Weighted clusters for a Kitaev–Heisenberg-type model on a three-coordinated hexagonal net, K = (−1, −1, −1), J = 0.3

Spins 1/2 with Pauli matrices σ = (X, Y, Z) sit on an infinite three-coordinated hexagonal net. Its 3D cell has twelve sites (A1 to A12), and A10(0,0,−1) is A10 shifted by (0,0,−1) cells. Each cell's 18 bonds form three symmetry classes:
class 1, K₁ = −1: x-bonds A1–A2, A4–A10(0,0,−1), A5–A8; y-bonds A3–A6, A7–A12, A9–A11 (making dimers)
class 2, K₂ = −1: z-bonds A1–A6(0,0,1), A2–A3, A4–A7, A5–A11(0,−1,0), A8–A9(0,−1,1), A10–A12 (making dimers)
class 3, K₃ = −1: x-bonds A3–A9, A6–A12(−1,0,−1), A7–A11(1,0,0); y-bonds A1–A5, A2–A4, A8–A10 (making dimers)
H = Σ K σᵞᵢσᵞⱼ + J Σ σᵢ·σⱼ counts each bond once, with J = 0.3. Here γ is the bond's own axis. Bound the ground-state energy per site, e.

Bounds are rounded outwards (lower ones down, upper ones up), and a tiny safety margin can shift even round values. Unless stated otherwise, gaps and percentages come from the printed numbers.

Let k₁, k₂, k₃ be the means of ⟨σᵞσᵞ⟩ over each class and c₁, c₂, c₃ those of ⟨σ·σ⟩ over each class. Then e = −0.5 k₁ − 0.5 k₂ − 0.5 k₃ + 0.15 c₁ + 0.15 c₂ + 0.15 c₃. A symmetry that permutes the bonds' axes permutes X, Y and Z with them, by a rotation that includes time reversal if the permutation is odd. One bond is diagonal in Bell states, with levels 0.1, 1.3, −0.7, −0.7. Term by term, e ≥ −(3/2) × 0.7 = −1.0500.

Any state bounds e from above. These repeat a unit along the given cell vectors, perhaps with commuting or disjoint gates on top, so that interval arithmetic can evaluate them on the infinite lattice.
optimized unit | repeated by | e ≤
twelve unentangled spins | (1,0,0) (0,1,0) (0,0,1) | −0.65 + 10⁻⁶
twelve spins with 18 commuting gates exp(−iθSᶻSᶻ), one a bond, in local axes | (1,0,0) (0,1,0) (0,0,1) | −0.6889
one 12-site cluster | (1,0,0) (0,1,0) (0,0,1) | −0.6802
one 16-site and one 8-site cluster joined by three 4-site and four 3-site gates | (1,1,−1) (1,0,0) (0,1,1) | −0.6906

For Anderson's cluster bound, spread one cell's total couplings, −6 for k₁, −6 for k₂, −6 for k₃, 1.8 for c₁, 1.8 for c₂ and 1.8 for c₃, over the matching terms in a cluster, to make an operator W. Averaged over its symmetry copies, ⟨W⟩ = 12e in the ground state, so e ≥ λ/12 for its lowest eigenvalue λ. The weights can be tuned, and other terms added with weights that cancel over equivalent places, since neither changes that average. These are four of 34 clusters tried with tuned weights, each the best trade-off of bound and simplicity in its size range, except III, picked as a weaker contrast:
I, a class-1 bond with its four neighbours: A1, A2, A4, A5, A3, A6(0,0,1)
II, a class-3 bond with its four neighbours and two further sites: A3, A9, A6, A11, A2, A8(0,1,−1), A1, A5(0,1,−1)
III, an octagon with two of its eight neighbours: A1, A2, A4, A7, A12, A10, A8, A5, A4(0,0,1), A10(0,0,−1)
IV, A1 with its three neighbours and seven further sites: A1, A2, A5, A6(0,0,1), A8, A4, A3, A3(0,0,1), A11(0,−1,0), A12(−1,0,0), A10

The table has certified lower bounds on e, with the number of free weights in brackets. The gap is from a row's best bound to the best trial state's energy, relative to that energy's magnitude, 0.6906.
cluster | sites | bonds by class | equal weights | tuned weights | added pair terms | added four-site terms | gap | seconds
I | 6 | 1+2+2 | −0.7324 | none free | −0.7322 (1) | none free | 6.0% | 0.3
II | 8 | 4+2+1 | −0.7818 | −0.7257 (2) | −0.7215 (9) | not run | 4.5% | 0.3
III | 10 | 5+2+3 | −0.7588 | −0.7367 (6) | −0.7172 (29) | not run | 3.9% | 1
IV | 11 | 3+3+4 | −0.7425 | −0.7100 (14) | −0.6980 (94) | not run | 1.1% | 43
On IV, tuned weights close 63% of the gap from −0.7425 and added pair terms 23%.

Number the sites of II from 1 to 8. Each row's terms share its weight evenly.
for | terms | equal weight | mean in a ground state of that W | tuned weight
k₁ | 1–3, 2–4 | −3 | 0.146 | −5.59
k₁ | 5–7, 6–8 | −3 | 0.954 | −0.41
k₂ | 1–5, 2–6 | −6 | 0.261 | −6
k₃ | 1–2 | −6 | 0.911 | −6
c₁ | 1–3, 2–4 | 0.9 | −0.658 | 1.72
c₁ | 5–7, 6–8 | 0.9 | 0.934 | 0.08
c₂ | 1–5, 2–6 | 1.8 | −0.465 | 1.8
c₃ | 1–2 | 1.8 | 0.854 | 1.8
Equal weights let k₁ be 0.146 on 1–3 but 0.954 on the equivalent 5–7. Tuning gives these two terms the weights −2.8 and −0.21, and both means become 0.493 in a mixture of the tuned W's lowest states. With these rounded weights, interval Cholesky factorization proves W ≥ −8.7090, so e ≥ −0.7258. The table's −0.7257 comes from a separate certificate, with the weights tuned to seven decimals.

That optimum still tells apart operators that the lattice makes equivalent. Added terms equalize the sets (a), (b) and (c) in turn, each the best of up to four tried, using three of the seven further free weights.
set | added terms | mean just before its turn | weight
(a) | X₁X₅, X₂X₆ | −0.381 | −0.15
(a) | Y₁Y₅, Y₂Y₆ | −0.014 | 0.15
(b) | Z₁Z₃, Z₂Z₄ | −0.358 | 0.21
(b) | Z₅Z₇, Z₆Z₈ | −0.596 | −0.21
(c) | Z₁Z₇, Z₂Z₈ | −0.245 | 0.24
(c) | Z₃Z₅, Z₄Z₆ | −0.312 | −0.24
The eight earlier weights are now −5.1, −0.9, −6, −6, 1.56, 0.24, 1.8, 1.8. With this rounding, W ≥ −8.6655, so e ≥ −0.7222, a gain of 0.0036. With unrounded weights, the three steps bring 65%, 16% and 19% of the gain. The table's −0.7215 comes from a separate certificate, with all nine free weights tuned to seven decimals.

The best lower bound is the table's entry for IV with added pair terms, whose certificate isn't printed. So −0.6980 ≤ e ≤ −0.6906, which is 0.0406 to 0.0480 below the unentangled state's −0.65. Diagonalizing 12 sites with periods (1,0,0) (0,1,0) (0,0,1) gives an uncertified −0.6928.
uncertified mean | optimum of cluster IV | best trial state | difference × coefficient in e
k₁ | 0.4504 | 0.2014 | 0.1245
k₂ | 0.4867 | 0.9169 | −0.2151
k₃ | 0.4489 | 0.2014 | 0.1238
c₁ | −0.0333 | −0.5543 | −0.0782
c₂ | 0.0355 | 0.9028 | 0.1301
c₃ | −0.0353 | −0.5540 | −0.0778
The last column adds up to 0.0073, which differs from cluster IV's gap of 0.0074 owing to rounding.

Retuning cluster IV, without added terms, at other values of J gives these bounds, beside some of its uncertified means:
J | e ≥ | c₁ | c₂ | c₃
−0.3 | −1.1721 | 0.85 | 0.84 | 0.84
−0.1 | −0.9304 | 0.77 | 0.76 | 0.76
0.1 | −0.7674 | 0.29 | 0.33 | 0.32
0.5 | −0.7501 | −0.35 | −0.30 | −0.35
0.7 | −0.9410 | −1.07 | −1.24 | −1.09
1.1 | −1.8099 | −1.52 | −1.54 | −1.49
Used as a trial state at another J, the original ground state has energy e + (0.5 c₁ + 0.5 c₂ + 0.5 c₃)(J − 0.3), which can't be below that row's bound. Since e ≤ −0.6906, J = 0.5 gives 0.5 c₁ + 0.5 c₂ + 0.5 c₃ ≥ (−0.7501 + 0.6906)/0.2 ≥ −0.298 and J = 0.1 gives 0.5 c₁ + 0.5 c₂ + 0.5 c₃ ≤ (−0.7674 + 0.6906)/(−0.2) ≤ 0.384.